Covering a molecule with small reduced density matrices: one C–H σ bond and two C–N π bonds of [HC≡C···H···CN]⁻ with H1 1.75 Å from C2 and 1.10 Å from C5

The reacting complex [HC≡C···H···CN]⁻, with H1 1.75 Å from C2 and 1.10 Å from C5, in a straight line. It lies along z. Bond lengths in Å: C5–N 1.14. We keep 6 electrons in 6 localized RHF/6-31G orbitals, and freeze the other 22. Filled in the mean field: 1 = σ(H1–C5), 2 = πx(C5–N), 3 = πy(C5–N). Empty: 4 = πx*(C5–N), 5 = πy*(C5–N), 6 = σ*(H1–C5).

H = Σ h_pq E_pq + ½ Σ (pq|rs)(E_pq E_rs − δ_qr E_ps), where E_pq = a_p†a_q + b_p†b_q, and a and b annihilate up and down electrons. Our bounds are for this finite model, defined by these rounded integrals, with h_pq = h_qp, (pq|rs) = (qp|rs) = (rs|pq) and all others zero. All energies are in millihartree.
h11 = −2746, h22 = −2513, h33 = −2513, h44 = −2221, h55 = −2221, h66 = −1474, h16 = 299, h24 = −93, h35 = −93
(11|11) = 698, (11|22) = 385, (11|33) = 385, (11|44) = 448, (11|55) = 448, (11|66) = 635, (22|22) = 520, (22|33) = 479, (22|44) = 523, (22|55) = 485, (22|66) = 331, (33|33) = 520, (33|44) = 485, (33|55) = 523, (33|66) = 331, (44|44) = 555, (44|55) = 511, (44|66) = 383, (55|55) = 555, (55|66) = 383, (66|66) = 693
(12|12) = 23, (13|13) = 23, (14|14) = 46, (15|15) = 46, (16|16) = 141, (23|23) = 21, (24|24) = 156, (25|25) = 15, (26|26) = 9, (34|34) = 15, (35|35) = 156, (36|36) = 9, (45|45) = 22, (46|46) = 18, (56|56) = 18
(11|16) = −33, (11|24) = 123, (11|35) = 123, (22|16) = −73, (22|24) = −46, (22|35) = −40, (33|16) = −73, (33|24) = −40, (33|35) = −46, (44|16) = −89, (44|24) = −17, (44|35) = −17, (55|16) = −89, (55|24) = −17, (55|35) = −17, (66|16) = 61, (66|24) = 102, (66|35) = 102
(12|14) = 31, (12|26) = −13, (12|46) = −18, (13|15) = 31, (13|36) = −13, (13|56) = −18, (14|26) = −18, (14|46) = −25, (15|36) = −18, (15|56) = −25, (16|24) = −31, (16|35) = −31, (23|25) = −3, (23|34) = −3, (23|45) = 19, (24|35) = 126, (25|34) = 15, (26|46) = 13, (36|56) = 13

We want to raise a lower bound on the energy E of the lowest singlet by treating small clusters of orbitals exactly. Which clusters should they be, and how much does it matter that they agree where they overlap? The variational 2-RDM (two-electron reduced density matrix) lower bound, or bootstrap, is a semidefinite program. Its unknowns are the one- and two-body moments (expectation values), and it minimizes ⟨H⟩ under conditions that the true state meets. The moments that it finds, the minimizer, need not be those of any state. They can be taken real, and averaged over spin rotations and the changes of orbitals' signs that leave H unchanged. We start with the sum rules ⟨N⟩ = 6, ⟨E_pq N⟩ = 6⟨E_pq⟩ and ⟨S²⟩ = 0, and with ⟨O†O⟩ ≥ 0 for every O that removes two electrons (the P condition), adds two (Q) or moves one (G). At each step we try several further conditions, and keep the cheapest that gains at least half as much as the best.

For orbital 1, say, α1 = a1†a1, β1 = b1†b1, α1′ = 1 − α1, n1 = E11, m1 = 2 − n1, S1 is its spin, and z1, s1 and d1 project on zero, single and double occupation. A configuration lists the number of electrons in each orbital. The upper bound comes from a trial state, here the lowest singlet eigenvector, at −9038.944. Its main configurations, with their weights rounded down, are 222000 93.1%, 211110 2.3%, 202200 1.7%, 220020 1.7%, 022002 0.39%, 200220 0.16%. Numbers are computed in floating point unless they are called proved. Proved bounds are rounded outwards. Unproved energies and gains can be off by 1 in their last digit, as we round them so that they add up. Working uses the printed numbers, an expectation value given without working uses the unrounded moments, and a 0 may be a small number rounded.

Step 1. P, Q and G give −9045.541, which leaves a gap of 6.597. We show a few of the moments, rounded, in units of 10⁻⁴. We mostly pick ones that differ a lot from the trial state's, or that a test below depends on.
moment | meaning | trial state | minimizer
z1 | σ(H1–C5) empty | 56 | 75
m1m2 | holes in σ(H1–C5) times holes in πx(C5–N) | 21 | 136
m1m3 | holes in σ(H1–C5) times holes in πy(C5–N) | 21 | 136
m1n4 | holes in σ(H1–C5) times electrons in πx*(C5–N) | 47 | 149
m1n6 | holes in σ(H1–C5) times electrons in σ*(H1–C5) | 195 | 282
S1·S2 | spin correlation of σ(H1–C5) and πx(C5–N) | −9 | −16
E42E53 | electrons from πx(C5–N) to πx*(C5–N) and from πy(C5–N) to πy*(C5–N) | −2898 | −3238
Against the trial state, the minimizer changes the terms of H that move no electrons by +9.16. Among the others, it saves most on moving two electrons from πx(C5–N) and πy(C5–N) to πx*(C5–N) and πy*(C5–N) (−8.15), then a pair from σ(H1–C5) to σ*(H1–C5) (−3.05).
With K = n4 + n5 + n6 electrons excited, ⟨K(K − 1)⟩/⟨K⟩ would be 1 for double excitations alone. It is 1.12 in the trial state and 1.37 in the minimizer, whose excitations come in larger bunches.

Erdahl's T1 condition is ⟨O†O + OO†⟩ ≥ 0 for any sum O of products of three annihilators. The three-body terms cancel. T2 is like T1, but for products of a creator followed by two annihilators. The negative eigenvalues of the whole T1 matrix, over spin orbitals, add up to −1022 in those units, with most weight on products of the orbitals 146 (14%), 156 (14%), 234 (10%) and 235 (10%). Those of T2 add up to −4484, led by 2†16 (4%), 3†16 (4%), 1†23 (3%) and 4†35 (3%).

To find the numbered tests, we scan thousands of simple inequalities at the minimizer, and pick a few that it breaks, favouring short ones with a large estimated gain.

(1) W = 3 S1·S2 + 2 S1·S3 vanishes unless σ(H1–C5) has an unpaired electron. If only orbital 2 has one too, W ≥ −9/4, and if only 3 has, W ≥ −3/2. If both have, W is 5/4 in the quartet and −5/4 ± ½√7 in the doublets. So, rounding down, W ≥ −(21/8) s1.
⟨(21/8) s1 + 3 S1·S2 + 2 S1·S3⟩ = (21/8)(7) + 3(−16) + 2(−16) ≈ −62, which is impossible. The trial state gives 20.9.

(2) An odd number of electrons in σ(H1–C5), πx*(C5–N) and σ*(H1–C5) leaves a net spin. With Y = m1 − n4 − n6 + 1 and T = S1 − S4 − S6, Y + 2Tz is odd, so its square is at least 1, and averaging over rotations gives 3Y² + 4T² ≥ 3.
⟨Y²⟩ = ⟨1 + 3 m1 − n4 − n6 + 2 z1 + 2 d4 + 2 d6 − 2 m1n4 − 2 m1n6 + 2 n4n6⟩ = 10000 + 3(157) − 718 − 146 + 2(75) + 2(234) + 2(63) − 2(149) − 2(282) + 2(74) = 9637
⟨T²⟩ = ⟨¾ s1 + ¾ s4 + ¾ s6 − 2 S1·S4 − 2 S1·S6 + 2 S4·S6⟩ = ¾(7) + ¾(250) + ¾(20) − 2(14) − 2(−1) + 2(−7) ≈ 168
⟨3Y² + 4T² − 3⟩ = 3(9637) + 4(168) − 30000 = −417, which is impossible. The trial state gives 233.

We can ask that a few orbitals have a positive reduced density matrix, with only the electron numbers and spins that the other orbitals can complete. Its higher moments are new unknowns, shared with any other condition on those orbitals.
A condition's cost is its number of Lagrange multipliers: one for an equation or inequality, and r(r + 1)/2 for each spin block with r rows, which makes 2034 for P, Q and G. Its least eigenvalue is that of its matrix at the current minimizer, in the moments' units, with a row for each distinct product of operators. Its gain is the rise in the bound when we add it and solve again. A density matrix has a row for each allowed state. Higher moments are chosen to make the least eigenvalue as large as possible, even where kept conditions share them.
We rank the small sets of orbitals by an estimate of their gain, and try the leading ones and a few others. Once we have kept two sets of four orbitals, we rank only sets of three, and try a set of four only if a test points to it or it was a runner-up in the last step.
condition | cost | least eigenvalue | gain
density matrix of {1,2,3} | 105 | −0.76 | 0.108
density matrix of {1,4,5} | 105 | −1.5 | 0.116
density matrix of {1,4,6} | 105 | −1.6 | 0.232
density matrix of {3,4,5} | 105 | −1.8 | 0.233
density matrix of {3,4,6} | 105 | −0.61 | 0.002
density matrix of {1,2,4,6} | 860 | −1.1 | 2.021
density matrix of {1,3,5,6} | 860 | −1.1 | 2.021
We keep the density matrix of {1,2,4,6}, and the gap falls to 4.576.

T2′ extends T2 by letting each of its two squares add its own single annihilators, on any of the same orbitals, to O. Braces limit O to some orbitals. Doublet or quartet limits O to that spin. An independent density matrix keeps its higher moments to itself, which matters only if it has two or more orbitals in common with another. Three-positivity is ⟨O†O⟩ ≥ 0 for every O with terms of degree one and three, with the three-body moments as new unknowns.
How much of that density matrix was needed? Each of these follows from it, and is tried in its place.
condition | cost | least eigenvalue | gain | part of its gain
T1 on {1,2,4,6} | 220 | −33 | 0.889 | 44%
quartet T2 on {1,2,4,6} | 300 | −24 | 1.013 | 50%
density matrices of {1,2,4}, {1,2,6}, {1,4,6} and {2,4,6} | 420 | −2.1 | 0.346 | 17%
independent density matrices of {1,2,4}, {1,2,6}, {1,4,6} and {2,4,6} | 420 | – | 0.324 | 16%
T2′ on {1,2,4,6} | 2928 | −45 | 1.636 | 81%
T1 on {1,2,4,6} plus T2′ on {1,2,4,6} | 3148 | – | 1.655 | 82%
three-positivity on {1,2,4,6} | 5732 | −41 | 1.931 | 96%

Step 2.
moment | meaning | trial state | minimizer
z1 | σ(H1–C5) empty | 56 | 69
m1m3 | holes in σ(H1–C5) times holes in πy(C5–N) | 21 | 191
m1n5 | holes in σ(H1–C5) times electrons in πy*(C5–N) | 47 | 211
S1·S5 | spin correlation of σ(H1–C5) and πy*(C5–N) | 0 | 16
E42E53 | electrons from πx(C5–N) to πx*(C5–N) and from πy(C5–N) to πy*(C5–N) | −2898 | −3143
⟨K(K − 1)⟩/⟨K⟩ is 1.35, against 1.12 in the trial state.

(3) The spin of πy*(C5–N) can couple to σ(H1–C5) only while that holds one electron, and S1·S5 is −¾ in a singlet and ¼ in a triplet. So S1·S5 ≤ ¼ s1.
⟨¼ s1 − S1·S5⟩ = ¼(21) − 16 = −10.75, which is impossible. The trial state gives 6.5.

(4) An odd number of electrons in σ(H1–C5), πy*(C5–N) and σ*(H1–C5) leaves a net spin. With Y = m1 − n5 − n6 + 1 and T = S1 − S5 − S6, Y + 2Tz is odd, so 3Y² + 4T² ≥ 3.
⟨Y²⟩ = ⟨1 + 3 m1 − n5 − n6 + 2 z1 + 2 d5 + 2 d6 − 2 m1n5 − 2 m1n6 + 2 n5n6⟩ = 10000 + 3(158) − 711 − 132 + 2(69) + 2(234) + 2(51) − 2(211) − 2(244) + 2(90) = 9609
⟨T²⟩ = ⟨¾ s1 + ¾ s5 + ¾ s6 − 2 S1·S5 − 2 S1·S6 + 2 S5·S6⟩ = ¾(21) + ¾(242) + ¾(29) − 2(16) − 2(−1) + 2(−2) = 185
⟨3Y² + 4T² − 3⟩ = 3(9609) + 4(185) − 30000 = −433, which is impossible. The trial state gives 233.

condition | cost | least eigenvalue | gain if independent | gain
density matrix of {1,5} | 15 | −5.3 | – | 0.071
density matrix of {1,2,5} | 105 | −1.5 | 0.080 | 0.088
density matrix of {1,3,5} | 105 | −1.7 | – | 0.294
density matrix of {1,3,6} | 105 | −2.5 | 0.325 | 0.329
density matrix of {1,5,6} | 105 | −1.8 | 0.213 | 0.215
density matrix of {3,4,5} | 105 | −1.9 | – | 0.260
density matrix of {1,2,3,5} | 860 | −0.90 | 1.050 | 1.076
density matrix of {1,3,5,6} | 860 | −1.5 | 1.688 | 1.688
We keep the density matrix of {1,3,5,6}, and the gap falls to 2.888.

Step 3.
moment | meaning | trial state | minimizer
n4 | electrons in πx*(C5–N) | 654 | 710
n5 | electrons in πy*(C5–N) | 654 | 710
m2n4 | holes in πx(C5–N) times electrons in πx*(C5–N) | 1024 | 1123
m3n5 | holes in πy(C5–N) times electrons in πy*(C5–N) | 1024 | 1123
E42E53 | electrons from πx(C5–N) to πx*(C5–N) and from πy(C5–N) to πy*(C5–N) | −2898 | −3111

The negative eigenvalues of T1 add up to −162, led by 245 (13%), 345 (13%), 234 (10%) and 235 (10%). Those of T2 add up to −976, led by 2†35 (5%), 3†24 (5%), 4†24 (5%) and 5†35 (5%).

(5) This tests the amplitude for moving two electrons from πx(C5–N) and πx*(C5–N) to πy(C5–N) and πy*(C5–N) with the T1 operators u = a2a4b4, v = a3b4a5 and w = b3a4a5, writing (u,v) for ⟨u†v + vu†⟩.
(u,u) = ⟨α2α4β4 + α2′α4′β4′⟩ = ⟨½ m2 + d4 − ½ m2n4⟩ = ½(696) + 222 − ½(1123) = 8.5
(v,v) = ⟨α3β4α5 + α3′β4′α5′⟩ = ⟨½ m3 − ¼ m3n4 − ¼ m3n5 + ¼ n4n5 − ⅓ S3·S4 + ⅓ S3·S5 − ⅓ S4·S5⟩ = ½(696) − ¼(323) − ¼(1123) + ¼(329) − ⅓(65) + ⅓(−162) − ⅓(−92) = 23.75
(w,w) = ⟨β3α4α5 + β3′α4′α5′⟩ = ⟨½ m3 − ¼ m3n4 − ¼ m3n5 + ¼ n4n5 − ⅓ S3·S4 − ⅓ S3·S5 + ⅓ S4·S5⟩ = ½(696) − ¼(323) − ¼(1123) + ¼(329) − ⅓(65) − ⅓(−162) + ⅓(−92) ≈ 70
(u,v) = ⟨−a3†a5†a4a2⟩ = ⟨−⅙ E32E54 + ⅙ E52E34⟩ = −⅙(−89) + ⅙(−25) ≈ 10.7
(u,w) = ⟨−a5†b3†b4a2⟩ = ⟨−⅙ E32E54 − ⅓ E52E34⟩ = −⅙(−89) − ⅓(−25) ≈ 23.2
(v,w) = ⟨−a3†b4†b3a4⟩ = ⟨⅔ S3·S4⟩ = ⅔(65) ≈ 43
For O = u + v − w, (O,O) = 8.5 + 23.75 + 70 + 2(10.7) − 2(23.2) − 2(43) = −8.75, which is impossible. The trial state gives 16.9.

condition | cost | least eigenvalue | gain if independent | gain
density matrix of {1,2,5} | 105 | −0.13 | 0.001 | 0.002
density matrix of {2,3,4} | 105 | −1.2 | 0.081 | 0.085
density matrix of {2,3,5} | 105 | −1.2 | 0.081 | 0.085
density matrix of {2,4,5} | 105 | −1.0 | 0.060 | 0.060
density matrix of {1,2,3,5} | 860 | −0.35 | 0.341 | 0.411
density matrix of {2,3,4,5} | 860 | −0.87 | 2.042 | 2.043
We keep the density matrix of {2,3,4,5}, and the gap falls to 0.845.

Step 4.
moment | meaning | trial state | minimizer
m1 | holes in σ(H1–C5) | 136 | 147
n6 | electrons in σ*(H1–C5) | 110 | 119
S1·S6 | spin correlation of σ(H1–C5) and σ*(H1–C5) | 0 | −6
E61E42 | electrons from σ(H1–C5) to σ*(H1–C5) and from πx(C5–N) to πx*(C5–N) | 337 | 537
E61E53 | electrons from σ(H1–C5) to σ*(H1–C5) and from πy(C5–N) to πy*(C5–N) | 337 | 537
Against the trial state, the minimizer changes the terms of H that move no electrons by +0.94. Among the others, it saves most on moving two electrons from σ(H1–C5) and πx(C5–N) to πx*(C5–N) and σ*(H1–C5) (−0.90), then two electrons from σ(H1–C5) and πy(C5–N) to πy*(C5–N) and σ*(H1–C5) (−0.90).

condition | cost | least eigenvalue | gain if independent | gain
density matrix of {1,2,3} | 105 | 0.13 | 0.000 | 0.001
density matrix of {1,2,5} | 105 | 0.18 | 0.000 | 0.000
density matrix of {1,3,4} | 105 | 0.18 | 0.000 | 0.000
density matrix of {2,5,6} | 105 | 0.14 | 0.000 | 0.000
density matrix of {1,2,3,5} | 860 | −0.01 | 0.027 | 0.281
We keep the density matrix of {1,2,3,5}, and the gap falls to 0.564.

In one more step we solve with 3 conditions, but find none that narrows the gap, so we stop.

These four additions cost 3440. Leaving out each addition in turn would lose 1.578, 0.735, 1.913 and 0.281. For comparison, P, Q and G would leave 5.272 with the density matrices of all triples at a cost of 2100, or 2.601 with all of T1 at a cost of 2695, or 0.838 with all of T2′ at a cost of 30201.

For the conditions that we kept, the Lagrange multipliers write H as a constant plus terms with nonnegative expectation values (a sum-of-squares certificate, too long to print). Rounding them and the trial state, checking in exact arithmetic and rounding the result outwards proves −9039.508 ≤ E ≤ −9038.943.
Evaluating the certificate in the trial state shows where the remaining gap is, rounded so as to add up: 0.022 in P, 0.016 in Q, 0.122 in G, 0.078 in the density matrix of {1,2,4,6}, 0.062 in the density matrix of {1,3,5,6}, 0.237 in the density matrix of {2,3,4,5} and 0.027 in the density matrix of {1,2,3,5}.